Delsarte–Yudin and Cohn–Woo three-point bounds for 43 particles on the sphere S¹² with the inverse-cube repulsion 1/r³

N = 43 classical particles lie on the unit sphere in ℝ¹³, and r is the chord between two. The energy E sums 1/r³ over all 903 pairs, and E₀ is its minimum.

Bounds are rounded outwards (lower ones down, upper ones up). The percentages that pairs and triples leave or close come from the printed bounds.

With t = x·y = 1 − r²/2, a pair has f(t) = 1/(2 − 2t)^(3/2). The zonal polynomials of S¹² are P₁ = t, P₂ = (13t² − 1)/12, P₃ = (5t³ − t)/4, P₄ = (85t⁴ − 30t² + 1)/56, … By the addition theorem, each structure factor S_k = 1 + (2/43) Σ_pairs P_k(t) is a sum of squares. For h = Σ c_k P_k,
E = 924.5 c₀ − 21.5 h(1) + Σ_pairs (f − h) + 21.5 Σ_(k≥1) c_k S_k,
so E₀ ≥ 924.5 c₀ − 21.5 h(1) if h ≤ f and c₁, c₂, … ≥ 0.

Where should h touch f? The uniform moments are ⟨t^j⟩ = 0, 1/13, 0, 1/65, … If S₁ to S_m vanished, a particle's 42 partners would have Σ t^j = 43⟨t^j⟩ − 1 = −1, 30/13, −1, −22/65, … up to j = m. Rule m, the Gauss or Radau quadrature for these sums, puts w partners at each root t of a polynomial. As f's derivatives are nonnegative, its Hermite interpolant there is an h ≤ f. Each has c_k ≥ 0, and proves E₀ ≥ 21.5 Σ w f. The last column is the rule's own 1 + Σ w P_(m+1)(t), which no real configuration can make negative. All entries are calculated from the unrounded t and w.
m | polynomial | t (w) | f(t) | lower bound | S_(m+1)
1 | 42t + 1 | −0.024 (42) | 0.3413 | 308.1 | −2.5
2 | (t + 1)(533t − 17) | −1 (2.27), 0.032 (39.73) | 0.1250, 0.3712 | 323.16 | −1.6
3 | 377t² + 156t − 17 | −0.503 (8.03), 0.090 (33.97) | 0.1918, 0.4070 | 330.35 | 1.3
At m = 4, the rule has a root outside (−1, 1). Rule 3 has S₅ = 1.4, S₆ = 0.82, S₇ = 0.88, S₈ = 1.1, S₉ = 1.0, and nothing negative up to k = 16, so by duality those degrees add nothing.

For an explicit h of degree 3, round the nodes to −0.5, −0.5, 0.1, 0.1 (doubled where h is tangent). Calculated unrounded and shown to 5 decimals, f's divided differences are
order 0: 0.19245, 0.19245, 0.41409, 0.41409
order 1: 0.19245, 0.36939, 0.69014
order 2: 0.29491, 0.53458
order 3: 0.39946
h = 0.19245 + 0.19245(t + 0.5) + 0.29491(t + 0.5)² + 0.39946(t + 0.5)²(t − 0.1)
= 0.35242 + 0.54728t + 0.65442t² + 0.39946t³
= 0.40276 + 0.62717 P₁ + 0.60408 P₂ + 0.31957 P₃.
Here f − h = (t + 0.5)²(t − 0.1)² f⁽⁴⁾(ξ)/24 ≥ 0, h(1) = 1.9536 and E₀ ≥ 330.3.

Could real particles follow rule 3? Call its shells A, B. The polynomials ℓ_a = Σ ℓ_ak P_k that are 1 on shell a and 0 on the others are 0.1511 − 1.6865 P₁, 0.8489 + 1.6865 P₁. Sums of their products would be uniform averages, so a pair in shell c, at t, would carry 43 Σ ℓ_ak ℓ_bk P_k(t)/n_k − ℓ_a(1)δ_bc − ℓ_b(1)δ_ac triangles with the other sides a and b, where n_k = 1, 13 counts harmonics. The table uses the unrounded t and ℓ.
ab on c | Gram determinant | count
AA on A | −0.015 | −0.683
AB on A | 0.531 | 7.715
BB on A | 0.722 | 26.253
AA on B | 0.531 | 1.824
AB on B | 0.722 | 6.207
BB on B | 0.977 | 26.761
The count is negative for AA on A. About one particle, each of its B partners would see others at azimuthal cosines −0.516 (×6.207), 0.082 (×26.761), so (from the unrounded values) their structure factors on S¹¹ would start 0, 0, 0.21, 1.31, 1.38, 0.81.

For three distinct particles x, y, z let u = x·y, v = x·z, p = y·z − uv and q = (1 − u²)(1 − v²). The zonal polynomials of the azimuths about x become Q₀ = 1, Q₁ = p, Q₂ = (12p² − q)/11, Q₃ = (14p³ − 3pq)/11, Q₄ = (224p⁴ − 84p²q + 3q²)/143, Q₅ = (288p⁵ − 160p³q + 15pq²)/143, … Averaged over triples, M_k[i, j] = 41⟨u^i v^j Q_k⟩ + ⟨u^(i+j) (1 − u²)^k⟩ is positive semidefinite, by the same addition theorem, and the Gram determinant requires q ≥ p². A semidefinite program adds this up to total degree D, and interval arithmetic verifies its bound.
D | moments | nearest shells t (w) with w > 0.06, uncertified | lower bound | seconds
6 | 22 | −0.5 (7.9), −0.01 (3.7), 0.1 (30.4) | 330.52 | 0.09
8 | 40 | −0.58 (4.6), −0.31 (4.6), 0.09 (32.6), 0.42 (0.2) | 331.230 | 0.4
10 | 66 | −0.65 (1.6), −0.51 (4.4), −0.04 (15), 0.14 (20.8), 0.37 (0.2) | 331.488 | 0.5
12 | 101 | −0.55 (6.1), −0.16 (0.2), 0.0003 (21.4), 0.17 (14.2) | 331.526 | 5.6
14 | 146 | −0.55 (6.2), 0 (21.5), 0.17 (14.2) | 331.527 | 4.9
16 | 203 | −0.55 (6.2), 0 (21.5), 0.17 (14.2) | no gain | 8.4

The best of 1000 numerical descents has, numerically, 7 kinds of site, with t from −0.674 to 0.264. Its verified energy gives 331.527 ≤ E₀ ≤ 331.915. Random positions average 385.37, so the correlation energy (the amount that the upper bound saves) is 53.46. Pairs alone leave 2.9% of the correlation energy. Triples close 10.9% of that at D = 6, 56.2% at D = 8, 72.7% at D = 10, 75.1% at D = 12, 75.2% at D = 14 and 75.2% at D = 16, leaving 0.73%.

At D = 8 the gain over pairs (uncertified) falls to 45% without M₀, 24% without M₁ and 61% without M₂. It stays above 95% without any one of q ≥ p², M₃ and M₄. At D = 14, S₁ to S₅ are 0, 0.0026, 0.021, 1.4, 1.3 in the relaxed optimum (where 0 means under 10⁻⁴) and 4.5×10⁻⁷, 0.0079, 0.016, 1.5, 1.2 in the trial. On the trial, the certificate's slack comes from penalized triangles (58%), M₂ (23%), pairs off the contacts (12%), M₁ (6%) and smaller terms (1%). No pair's slack can exceed the gap, so interval bounds on it show that a ground state has every r ≥ 0.52.